Which occupied and virtual blocks of T1 and T2 matter: 7 electrons in 7 orbitals of MnCl⁻

MnCl⁻. It lies along z. We keep 7 electrons in 7 localized ROHF/def2-TZVP orbitals of the doublet, and freeze the other 36. Filled in the mean field: 1 = d(Mn), 2 = d′(Mn), 3 = s(Mn). Half filled: 4 = dz²(Mn). Empty: 5 = outer s(Mn), 6 = outer d(Mn), 7 = outer d′(Mn). Outer orbitals lie beyond the valence shells.

H = Σ h_pq E_pq + ½ Σ (pq|rs)(E_pq E_rs − δ_qr E_ps), where E_pq = a_p†a_q + b_p†b_q, and a and b annihilate up and down electrons. Our bounds are for this finite model, defined by these rounded integrals, with h_pq = h_qp, (pq|rs) = (qp|rs) = (rs|pq) and all others zero. Repulsion integrals under 8 were replaced by their mean field. All energies are in millihartree.
h11 = −4084, h22 = −4084, h33 = −1909, h44 = −3993, h55 = −1616, h66 = −1971, h77 = −1971, h16 = 794, h17 = −49, h26 = 49, h27 = 794, h34 = 266, h35 = −641, h45 = 43, h57 = −1
(11|11) = 844, (11|22) = 773, (11|33) = 318, (11|44) = 769, (11|55) = 318, (11|66) = 525, (11|77) = 494, (22|22) = 844, (22|33) = 318, (22|44) = 769, (22|55) = 318, (22|66) = 494, (22|77) = 525, (33|33) = 253, (33|44) = 316, (33|55) = 231, (33|66) = 282, (33|77) = 282, (44|44) = 819, (44|55) = 321, (44|66) = 492, (44|77) = 492, (55|55) = 223, (55|66) = 266, (55|77) = 266, (66|66) = 399, (66|77) = 367, (77|77) = 399
(12|12) = 35, (14|14) = 30, (16|16) = 114, (17|17) = 11, (24|24) = 30, (26|26) = 11, (27|27) = 114, (34|34) = 13, (35|35) = 39, (36|36) = 24, (37|37) = 24, (45|45) = 13, (46|46) = 9, (47|47) = 9, (56|56) = 11, (57|57) = 11, (67|67) = 16
(11|16) = −210, (11|17) = 13, (11|26) = −12, (11|27) = −187, (11|34) = −53, (11|35) = 118, (11|37) = 9, (11|45) = −11, (11|57) = 10, (22|16) = −187, (22|17) = 12, (22|26) = −13, (22|27) = −210, (22|34) = −53, (22|35) = 118, (22|37) = −9, (22|45) = −11, (22|57) = −8, (33|16) = −14, (33|27) = −14, (33|35) = 55, (44|16) = −188, (44|17) = 12, (44|26) = −12, (44|27) = −188, (44|34) = −54, (44|35) = 119, (44|45) = −9, (55|16) = −26, (55|27) = −26, (55|35) = 52, (55|45) = 8, (66|16) = −87, (66|27) = −85, (66|34) = −25, (66|35) = 80, (66|37) = 14, (66|57) = 9, (77|16) = −85, (77|27) = −87, (77|34) = −25, (77|35) = 80, (77|37) = −15, (77|57) = −9
(12|17) = −11, (12|26) = −11, (12|36) = 9, (12|56) = 9, (12|67) = 16, (13|36) = 9, (14|46) = −10, (16|27) = 93, (16|34) = 17, (16|35) = −18, (16|45) = 8, (17|26) = 10, (23|37) = 9, (24|47) = −10, (27|34) = 17, (27|35) = −18, (27|45) = 8, (34|45) = 10, (36|56) = 12, (36|67) = 14, (37|57) = 12, (56|67) = 9

We want the energy E of the lowest doublet to within 1, using only some blocks of the three-index conditions. A block takes each factor from one class of the mean field's orbitals: occupied (o), {1,2,3}; singly occupied (s), {4}; virtual (v), {5,6,7}. The variational 2-RDM (two-electron reduced density matrix) lower bound, or bootstrap, is a semidefinite program. Its unknowns are the one- and two-body moments (expectation values), and it minimizes ⟨H⟩ under conditions that the true state meets. The moments that it finds, the minimizer, need not be those of any state. They can be taken real, and averaged over spin rotations. For an open shell, averaging over rotations makes the program smaller but the bound weaker. We start with the sum rules ⟨N⟩ = 7, ⟨E_pq N⟩ = 7⟨E_pq⟩ and ⟨S²⟩ = ¾, and with ⟨O†O⟩ ≥ 0 for every O that removes two electrons (the P condition), adds two (Q) or moves one (G). At each step we try further conditions, shortlist them, and from that list keep the cheapest that meets the target, or else the cheapest that gains at least half as much as the best. A new block can be a matrix of its own, or share one with other blocks, which adds the entries between them. If it joins the last matrix that we kept, we count only the rise in cost.

For orbital 1, say, α1 = a1†a1, β1 = b1†b1, α1′ = 1 − α1, n1 = E11, m1 = 2 − n1, q1 = n1 − 1, S1 is its spin, and s1 and d1 project on single and double occupation. A configuration lists the number of electrons in each orbital. The upper bound comes from a trial state, here the lowest doublet eigenvector, at −13038.14. Its main configurations, with their weights rounded down, are 2221000 97.2%, 1121011 0.57%, 2212000 0.46%, 2201200 0.42%, 2211100 0.27%, 2021002 0.26%. Numbers are computed in floating point unless they are called proved. Proved bounds are rounded outwards. Unproved energies and gains can be off by 1 in their last digit, as we round them so that they add up. Working uses the printed numbers, an expectation value given without working uses the unrounded moments, and a 0 may be a small number rounded.

Step 1. P, Q and G give −13044.90, which leaves a gap of 6.76. We show a few of the moments, rounded, in units of 10⁻⁴. We mostly pick ones that differ a lot from the trial state's, or that a test below depends on.
moment | meaning | trial state | minimizer
d7 | outer d′(Mn) doubly occupied | 31 | 61
q4 | excess electrons in dz²(Mn) | 61 | 286
s4 | dz²(Mn) singly occupied | 9931 | 9702
m3n5 | holes in s(Mn) times electrons in outer s(Mn) | 212 | 350
S2·S7 | spin correlation of d′(Mn) and outer d′(Mn) | −55 | −61
E43E54 | electrons from s(Mn) to dz²(Mn) and from dz²(Mn) to outer s(Mn) | −754 | −1105
E61E72 | electrons from d(Mn) to outer d(Mn) and from d′(Mn) to outer d′(Mn) | −1505 | −1692
Against the trial state, the minimizer changes the terms of H that move no electrons by +6.0. Among the others, it saves most on moving two electrons from d(Mn) and d′(Mn) to outer d(Mn) and outer d′(Mn) (−3.4), then a pair from d′(Mn) to outer d′(Mn) (−1.8), then a pair from d(Mn) to outer d(Mn) (−1.8).

To find the numbered tests, we scan thousands of simple three-index inequalities at the minimizer, and pick a few that it breaks, favouring short ones with a large estimated gain.

Erdahl's T1 condition is ⟨O†O + OO†⟩ ≥ 0 for any sum O of products of three annihilators. The three-body terms cancel.
(1) This tests the amplitude for moving an electron from s(Mn) to outer s(Mn) with the T1 operators u = a3b4a5, v = a3b3a4 and w = a4a5b5, writing (u,v) for ⟨u†v + vu†⟩.
(u,u) = ⟨α3β4α5 + α3′β4′α5′⟩ = ⟨α3′ − α3′β4 − α3′α5 + β4α5⟩ = 153 − 99 − 88 + 39 = 5
(v,v) = ⟨α3β3α4 + α3′β3′α4′⟩ = ⟨α4 + α3′β3′ − α3′α4 − β3′α4⟩ = 5143 + 113 − 109 − 99 = 5048
(w,w) = ⟨α4α5β5 + α4′α5′β5′⟩ = ⟨1 − α4 − α5 − β5 + α4α5 + α4β5 + α5β5⟩ = 10000 − 5143 − 93 − 93 + 37 + 39 + 74 = 4821
(u,v) = ⟨a5†b4†b3a4⟩ = −333
(u,w) = ⟨−a4†b5†b4a3⟩ = 333
(v,w) = ⟨a5†b5†b3a3⟩ = −807
For O = 17u + v − w, (O,O) = 289(5) + 5048 + 4821 + 34(−333) − 34(333) − 2(−807) = −9716, which is impossible. The trial state gives 1722.

T2 is like T1, but for products of a creator followed by two annihilators.
(2) This tests a diagonal element of T2 on d′(Mn) and outer d′(Mn), with u = b7†a2a7.
(u,u) = ⟨α2α7β7′ + α2′α7′β7⟩ = ⟨α7 − α2′α7 + α2′β7 − α7β7⟩ = 85 − 85 + 45 − 61 = −16, which is impossible. The trial state gives 2.6.

A condition's cost is its number of Lagrange multipliers: one for an equation or inequality, and r(r + 1)/2 for each spin block with r rows, which makes 3724 for P, Q and G. Its least eigenvalue is that of its matrix at the current minimizer, in the moments' units, with a row for each distinct product of operators. Its gain is the rise in the bound when we add it and solve again.
condition | cost | least eigenvalue | gain
T1 on ooo | 37 | 9680 | 0.00
T1 on oos | 51 | 4934 | 0.00
T1 on oov | 423 | −20 | 0.74
T1 on oss | 6 | 203 | 0.00
T1 on osv | 216 | −6.4 | 0.04
T1 on ovv | 423 | 23 | 0.00
T1 on ssv | 6 | −10 | 0.03
T1 on svv | 51 | 4799 | 0.00
T1 on vvv | 37 | 9793 | 0.00
T2 on o†oo | 423 | 23 | 0.00
T2 on o†os | 216 | 28 | 0.00
T2 on o†ov | 1863 | 15 | 0.00
T2 on o†ss | 6 | 60 | 0.00
T2 on o†sv | 216 | 4783 | 0.00
T2 on o†vv | 423 | 9731 | 0.00
T2 on s†oo | 51 | 4814 | 0.00
T2 on s†os | 27 | 4841 | 0.00
T2 on s†ov | 216 | 39 | 0.00
T2 on s†ss | 1 | 5143 | 0.00
T2 on s†sv | 27 | 4846 | 0.00
T2 on s†vv | 51 | 5023 | 0.00
T2 on v†oo | 423 | 9682 | 0.00
T2 on v†os | 216 | 4972 | 0.00
T2 on v†ov | 1863 | −26 | 1.49
T2 on v†ss | 6 | 242 | 0.00
T2 on v†sv | 216 | 13 | 0.00
T2 on v†vv | 423 | 17 | 0.00
We keep T2 on v†ov, and the gap falls to 5.27.

Step 2.
moment | meaning | trial state | minimizer
d5 | outer s(Mn) doubly occupied | 43 | 74
m1m3 | holes in d(Mn) times holes in s(Mn) | 17 | 178
m2m3 | holes in d′(Mn) times holes in s(Mn) | 17 | 178
m3n5 | holes in s(Mn) times electrons in outer s(Mn) | 212 | 322
E61E72 | electrons from d(Mn) to outer d(Mn) and from d′(Mn) to outer d′(Mn) | −1505 | −1672

(3) This tests the spins and occupations of s(Mn), dz²(Mn) and outer s(Mn) with the T1 operators u = a3b4a5 and v = b3a4a5.
(u,u) = ⟨α3β4α5 + α3′β4′α5′⟩ = ⟨α3′ − α3′β4 − α3′α5 + β4α5⟩ = 137 − 97 − 81 + 51 = 10
(v,v) = ⟨β3α4α5 + β3′α4′α5′⟩ = ⟨β3′ − β3′α4 − β3′α5 + α4α5⟩ = 137 − 97 − 80 + 47 = 7
(u,v) = ⟨−a3†b4†b3a4⟩ = −21
For O = u + v, (O,O) = 10 + 7 + 2(−21) = −25, which is impossible. The trial state gives 10.1.

(4) This tests the amplitude for moving an electron from s(Mn) to outer s(Mn) with the T2 operators u = b5†b4a5, v = a3†a4a5 and w = b5†b3a4.
(u,u) = ⟨β4α5β5′ + β4′α5′β5⟩ = ⟨β5 + β4α5 − β4β5 − α5β5⟩ = 86 + 51 − 47 − 74 = 16
(v,v) = ⟨α3′α4α5 + α3α4′α5′⟩ = ⟨1 − α3′ − α4 − α5 + α3′α4 + α3′α5 + α4α5⟩ = 10000 − 137 − 5067 − 86 + 118 + 81 + 47 = 4956
(w,w) = ⟨β3α4β5′ + β3′α4′β5⟩ = ⟨α4 − β3′α4 + β3′β5 − α4β5⟩ = 5067 − 97 + 81 − 51 = 5000
(u,v) = ⟨a4†b5†b4a3⟩ = −314
(u,w) = ⟨a5†b4†b3a4⟩ = −314
(v,w) = ⟨−a5†b5†b3a3⟩ = 768
For O = 19u + v + w, (O,O) = 361(16) + 4956 + 5000 + 38(−314) + 38(−314) + 2(768) = −6596, which is impossible. The trial state gives 3740.

From here on we list a block on its own only if its least eigenvalue is negative, and among the six lowest for single blocks. We try only a few shared matrices: up to five that add a block to the last matrix that we kept and, from step 3, up to two that pair new blocks of the other type, T1 or T2. Where there are more to choose from, we compare their least eigenvalues, and favour low ones. We solve with 31 conditions, and list 8.
condition | cost | least eigenvalue | gain
T1 on oov | 423 | −13 | 0.32
T1 on osv | 216 | −16 | 0.22
T2 on o†ov | 1863 | −12 | 0.06
T2 on v†ov and o†oo in one matrix | 2124 | −17 | 0.21
T2 on v†ov and o†ov in one matrix | 5508 | −14 | 0.20
T2 on v†ov and o†vv in one matrix | 2124 | −8.3 | 0.22
T2 on v†ov and s†ov in one matrix | 1431 | −5.2 | 0.09
T2 on v†ov and s†sv in one matrix | 432 | −11 | 0.60
The last addition has raised the gain of T1 on osv from 0.04 to 0.22. We keep T1 on oov, and the gap falls to 4.95.

Step 3.
moment | meaning | trial state | minimizer
d5 | outer s(Mn) doubly occupied | 43 | 77
m1m3 | holes in d(Mn) times holes in s(Mn) | 17 | 164
m2m3 | holes in d′(Mn) times holes in s(Mn) | 17 | 163
m3n5 | holes in s(Mn) times electrons in outer s(Mn) | 212 | 332
E61E72 | electrons from d(Mn) to outer d(Mn) and from d′(Mn) to outer d′(Mn) | −1505 | −1666

(5) This tests the amplitude for moving an electron from s(Mn) to outer s(Mn) with the T1 operators u = a3a4b5, v = b3a4a5 and w = a4a5b5.
(u,u) = ⟨α3α4β5 + α3′α4′β5′⟩ = ⟨α3′ − α3′α4 − α3′β5 + α4β5⟩ = 136 − 110 − 82 + 51 = −5, which is already impossible
(v,v) = ⟨β3α4α5 + β3′α4′α5′⟩ = ⟨β3′ − β3′α4 − β3′α5 + α4α5⟩ = 136 − 98 − 82 + 52 = 8
(w,w) = ⟨α4α5β5 + α4′α5′β5′⟩ = ⟨1 − α4 − α5 − β5 + α4α5 + α4β5 + α5β5⟩ = 10000 − 5057 − 88 − 88 + 52 + 51 + 77 = 4947
(u,v) = ⟨−a3†b5†b3a5⟩ = −2
(u,w) = ⟨a5†a3 − a5†a3α4 − a5†a3β5⟩ = 106 − 196 − (−8) = −82
(v,w) = ⟨−b5†b3 + b5†b3α4 + b5†b3α5⟩ = −106 + (−84) + (−8) = −198
For O = 20u + 13v + w, (O,O) = 400(−5) + 169(8) + 4947 + 520(−2) + 40(−82) + 26(−198) = −5169, which is impossible. The trial state gives 3626.

(6) This tests the amplitude for moving an electron from s(Mn) to outer s(Mn) with the T2 operators u = b5†a3a5 and v = b4†a4a5.
(u,u) = ⟨α3α5β5′ + α3′α5′β5⟩ = ⟨α5 − α3′α5 + α3′β5 − α5β5⟩ = 88 − 84 + 82 − 77 = 9
(v,v) = ⟨α4β4′α5 + α4′β4α5′⟩ = ⟨β4 − α4β4 + α4α5 − β4α5⟩ = 5057 − 120 + 52 − 51 = 4938
(u,v) = ⟨−a4†b5†b4a3⟩ = 281
For O = 18u − v, (O,O) = 324(9) + 4938 − 36(281) = −2262, which is impossible. The trial state gives 3393.

We solve with 32 conditions, and list 10.
condition | cost | least eigenvalue | gain
T1 on osv | 216 | −6.3 | 0.06
T1 on ovv | 423 | −1.4 | 0.00
T2 on o†ov | 1863 | −4.0 | 0.01
T1 on oov and oss in one matrix | 87 | −0.56 | 0.01
T1 on oov and osv in one matrix | 783 | −12 | 0.22
T1 on oov and ovv in one matrix | 1233 | −10 | 0.20
T1 on oov and svv in one matrix | 321 | −0.37 | 0.01
T1 on oov and vvv in one matrix | 262 | −16 | 0.23
T2 on o†ov and v†oo in one matrix | 3987 | −17 | 0.12
T2 on o†ov and s†ov in one matrix | 3294 | −13 | 0.08
We keep T1 on oov and vvv in one matrix, and the gap falls to 4.72.

Step 4.
moment | meaning | trial state | minimizer
m1m3 | holes in d(Mn) times holes in s(Mn) | 17 | 158
m2m3 | holes in d′(Mn) times holes in s(Mn) | 17 | 158
m3n5 | holes in s(Mn) times electrons in outer s(Mn) | 212 | 346
E54 | an electron from dz²(Mn) to outer s(Mn) | 203 | 289
E61E72 | electrons from d(Mn) to outer d(Mn) and from d′(Mn) to outer d′(Mn) | −1505 | −1668
Against the trial state, the minimizer changes the terms of H that move no electrons by +4.2. Among the others, it saves most on moving two electrons from d(Mn) and d′(Mn) to outer d(Mn) and outer d′(Mn) (−3.0), then a pair from d(Mn) to outer d(Mn) (−1.4), then a pair from d′(Mn) to outer d′(Mn) (−1.4).

(7) This tests the amplitude for moving an electron from s(Mn) to outer s(Mn) with the T1 operators u = a3b4a5, v = a3a4b4 and w = a4a5b5.
(u,u) = ⟨α3β4α5 + α3′β4′α5′⟩ = ⟨α3′ − α3′β4 − α3′α5 + β4α5⟩ = 134 − 101 − 87 + 57 = 3
(v,v) = ⟨α3α4β4 + α3′α4′β4′⟩ = ⟨α3′ − α3′α4 − α3′β4 + α4β4⟩ = 134 − 112 − 101 + 116 = 37
(w,w) = ⟨α4α5β5 + α4′α5′β5′⟩ = ⟨1 − α4 − α5 − β5 + α4α5 + α4β5 + α5β5⟩ = 10000 − 5054 − 92 − 92 + 58 + 57 + 79 = 4956
(u,v) = ⟨a5†a4α3′ − a5†a4β4⟩ = −6 − 21 = −27
(u,w) = ⟨−a4†b5†b4a3⟩ = 267
(v,w) = ⟨−a5†b5†b4a3⟩ = −39
For O = 18u + 7v − w, (O,O) = 324(3) + 49(37) + 4956 + 252(−27) − 36(267) − 14(−39) = −8129, which is impossible. The trial state gives 1546.

We solve with 31 conditions, and list 10.
condition | cost | least eigenvalue | gain
T1 on osv | 216 | −7.5 | 0.08
T1 on ovv | 423 | −1.6 | 0.01
T2 on o†ov | 1863 | −3.8 | 0.02
T1 on oov, vvv and oos in one matrix | 396 | −3.1 | 0.03
T1 on oov, vvv and oss in one matrix | 111 | −2.0 | 0.03
T1 on oov, vvv and osv in one matrix | 936 | −13 | 0.33
T1 on oov, vvv and ovv in one matrix | 1458 | −11 | 0.27
T1 on oov, vvv and svv in one matrix | 396 | −1.2 | 0.02
T2 on o†ov and s†ov in one matrix | 3294 | −14 | 0.10
T2 on o†ov and v†oo in one matrix | 3987 | −13 | 0.09
We keep T1 on oov, vvv and osv in one matrix, and the gap falls to 4.39.

Step 5.
moment | meaning | trial state | minimizer
m1m3 | holes in d(Mn) times holes in s(Mn) | 17 | 160
m2m3 | holes in d′(Mn) times holes in s(Mn) | 17 | 160
m3n5 | holes in s(Mn) times electrons in outer s(Mn) | 212 | 338
m3q4 | holes in s(Mn) times excess electrons in dz²(Mn) | 65 | 149
E61E72 | electrons from d(Mn) to outer d(Mn) and from d′(Mn) to outer d′(Mn) | −1505 | −1663

(8) This tests the amplitude for moving an electron from s(Mn) to outer s(Mn) with the T1 operators u = a3b4a5, v = a3a5b5 and w = a3b3a4.
(u,u) = ⟨α3β4α5 + α3′β4′α5′⟩ = ⟨α3′ − α3′β4 − α3′α5 + β4α5⟩ = 136 − 104 − 85 + 56 = 3
(v,v) = ⟨α3α5β5 + α3′α5′β5′⟩ = ⟨α3′ − α3′α5 − α3′β5 + α5β5⟩ = 136 − 85 − 84 + 73 = 40
(w,w) = ⟨α3β3α4 + α3′β3′α4′⟩ = ⟨α4 + α3′β3′ − α3′α4 − β3′α4⟩ = 5056 + 95 − 106 − 104 = 4941
(u,v) = ⟨b5†b4α3′ − b5†b4α5⟩ = 15 − (−3) = 18
(u,w) = ⟨a5†b4†b3a4⟩ = −258
(v,w) = ⟨−a5†b5†b3a4⟩ = −5
For O = 18u − 5v + w, (O,O) = 324(3) + 25(40) + 4941 − 180(18) + 36(−258) − 10(−5) = −5565, which is impossible. The trial state gives 1813.

We solve with 30 conditions, and list 8.
condition | cost | least eigenvalue | gain
T2 on o†ov | 1863 | −1.9 | 0.00
T1 on oov, vvv, osv and oos in one matrix | 585 | −16 | 0.19
T1 on oov, vvv, osv and oss in one matrix | 165 | −12 | 0.04
T1 on oov, vvv, osv and ovv in one matrix | 2025 | −18 | 0.49
T1 on oov, vvv, osv and ssv in one matrix | 165 | −0.22 | 0.00
T1 on oov, vvv, osv and svv in one matrix | 585 | −16 | 0.30
T2 on o†ov and v†oo in one matrix | 3987 | −9.1 | 0.05
T2 on o†ov and o†sv in one matrix | 3294 | −5.4 | 0.01
We keep T1 on oov, vvv, osv and svv in one matrix, and the gap falls to 4.09.

Step 6. The unit is now 10⁻⁵.
moment | meaning | trial state | minimizer
m1m3 | holes in d(Mn) times holes in s(Mn) | 168 | 1654
m2m3 | holes in d′(Mn) times holes in s(Mn) | 168 | 1654
m3n5 | holes in s(Mn) times electrons in outer s(Mn) | 2116 | 2982
m3q4 | holes in s(Mn) times excess electrons in dz²(Mn) | 650 | 1670
E61E72 | electrons from d(Mn) to outer d(Mn) and from d′(Mn) to outer d′(Mn) | −15052 | −16591

(9) This tests the amplitude for moving an electron from s(Mn) to outer s(Mn) with the T1 operators u = b3a4a5, v = a3a5b5 and w = a3b3a4.
(u,u) = ⟨β3α4α5 + β3′α4′α5′⟩ = ⟨β3′ − β3′α4 − β3′α5 + α4α5⟩ = 1358 − 1046 − 754 + 527 = 85
(v,v) = ⟨α3α5β5 + α3′α5′β5′⟩ = ⟨α3′ − α3′α5 − α3′β5 + α5β5⟩ = 1358 − 736 − 754 + 586 = 454
(w,w) = ⟨α3β3α4 + α3′β3′α4′⟩ = ⟨α4 + α3′β3′ − α3′α4 − β3′α4⟩ = 50658 + 804 − 1148 − 1046 = 49268
(u,v) = ⟨a3†b5†b3a4⟩ = −189
(u,w) = ⟨−a5†a3β3′ + a5†a3α4⟩ = −20 + 1794 = 1774
(v,w) = ⟨−a5†b5†b3a4⟩ = −20
For O = 20u + 7v − w, (O,O) = 400(85) + 49(454) + 49268 + 280(−189) − 40(1774) − 14(−20) = −18086, which is impossible. The trial state gives 27112.

We solve with 29 conditions, and list 7.
condition | cost | least eigenvalue | gain
T1 on oov, vvv, osv, svv and ooo in one matrix | 555 | −4.0 | 0.01
T1 on oov, vvv, osv, svv and oos in one matrix | 675 | −164 | 0.39
T1 on oov, vvv, osv, svv and oss in one matrix | 192 | −187 | 0.12
T1 on oov, vvv, osv, svv and ovv in one matrix | 2295 | −170 | 0.41
T1 on oov, vvv, osv, svv and ssv in one matrix | 192 | −1.4 | 0.00
T2 on o†ov and v†oo in one matrix | 3987 | −69 | 0.03
T2 on o†oo and o†ov in one matrix | 3987 | −19 | 0.00
We keep T1 on oov, vvv, osv, svv and oos in one matrix, and the gap falls to 3.70.

Step 7. The unit is now 10⁻⁴.
moment | meaning | trial state | minimizer
d7 | outer d′(Mn) doubly occupied | 31 | 41
m1m3 | holes in d(Mn) times holes in s(Mn) | 17 | 168
m2m3 | holes in d′(Mn) times holes in s(Mn) | 17 | 168
E61² | a pair from d(Mn) to outer d(Mn) | −1043 | −1159
E61E72 | electrons from d(Mn) to outer d(Mn) and from d′(Mn) to outer d′(Mn) | −1505 | −1654
Against the trial state, the minimizer changes the terms of H that move no electrons by +3.3. Among the others, it saves most on moving two electrons from d(Mn) and d′(Mn) to outer d(Mn) and outer d′(Mn) (−2.7), then a pair from d(Mn) to outer d(Mn) (−1.3), then a pair from d′(Mn) to outer d′(Mn) (−1.3).

(10) This tests the amplitude for moving an electron from s(Mn) to outer d′(Mn) with the T2 operators u = b7†a2a7, v = b3†a2a7 and w = b1†a1a2.
(u,u) = ⟨α2α7β7′ + α2′α7′β7⟩ = ⟨α7 − α2′α7 + α2′β7 − α7β7⟩ = 82 − 80 + 40 − 41 = 1
(v,v) = ⟨α2β3′α7 + α2′β3α7′⟩ = ⟨α2′ − α2′β3′ − α2′α7 + β3′α7⟩ = 91 − 45 − 80 + 42 = 8
(w,w) = ⟨α1β1′α2 + α1′β1α2′⟩ = ⟨β1′ − α1′β1′ + α1′α2′ − β1′α2′⟩ = 91 − 43 + 16 − 23 = 41
(u,v) = ⟨b7†b3α2′ − b7†b3α7⟩ = −5 − 2 = −7
(u,w) = ⟨a1†b7†b1a7⟩ = −6
(v,w) = ⟨a7†b1†b3a1⟩ = −3
For O = 4u + 2v + w, (O,O) = 16(1) + 4(8) + 41 + 16(−7) + 8(−6) + 4(−3) = −83, which is impossible. The trial state gives 55.

We solve with 27 conditions, and list 7.
condition | cost | least eigenvalue | gain
T1 on ovv | 423 | −0.30 | 0.00
T1 on oov, vvv, osv, svv, oos and ooo in one matrix | 630 | −0.44 | 0.02
T1 on oov, vvv, osv, svv, oos and oss in one matrix | 219 | −13 | 0.06
T1 on oov, vvv, osv, svv, oos and ovv in one matrix | 2565 | −19 | 0.41
T1 on oov, vvv, osv, svv, oos and ssv in one matrix | 219 | −0.48 | 0.01
T2 on o†ov and v†oo in one matrix | 3987 | −6.4 | 0.02
T2 on o†ov and v†vv in one matrix | 3987 | −1.6 | 0.01
We keep T1 on oov, vvv, osv, svv, oos and ovv in one matrix, and the gap falls to 3.29.

We stop here, at our limit of seven steps.

T2′ extends T2 by letting each of its two squares add its own single annihilators, on any of the same orbitals, to O.
These seven additions cost 7309, and fall short of the target. Leaving out each matrix in turn would lose 0.77 and 1.98. For comparison, P, Q and G would leave 4.02 with all of T1 at a cost of 6958, or 0.22 with all of T2′ at a cost of 74781.

For the member of the multiplet with Sz = S, which S₊ annihilates, instead of the average over rotations, P, Q and G alone would cost 10675 and leave an energy gap of 3.98.

For the conditions that we kept, the Lagrange multipliers write H as a constant plus terms with nonnegative expectation values (a sum-of-squares certificate, too long to print). Rounding them and the trial state, checking in exact arithmetic and rounding the result outwards proves −13041.44 ≤ E ≤ −13038.14.
Evaluating the certificate in the trial state shows where the remaining gap is, rounded so as to add up: 0.24 in P, 0.08 in Q, 2.25 in G, 0.12 in T2 on v†ov and 0.60 in T1 on oov, vvv, osv, svv, oos and ovv in one matrix.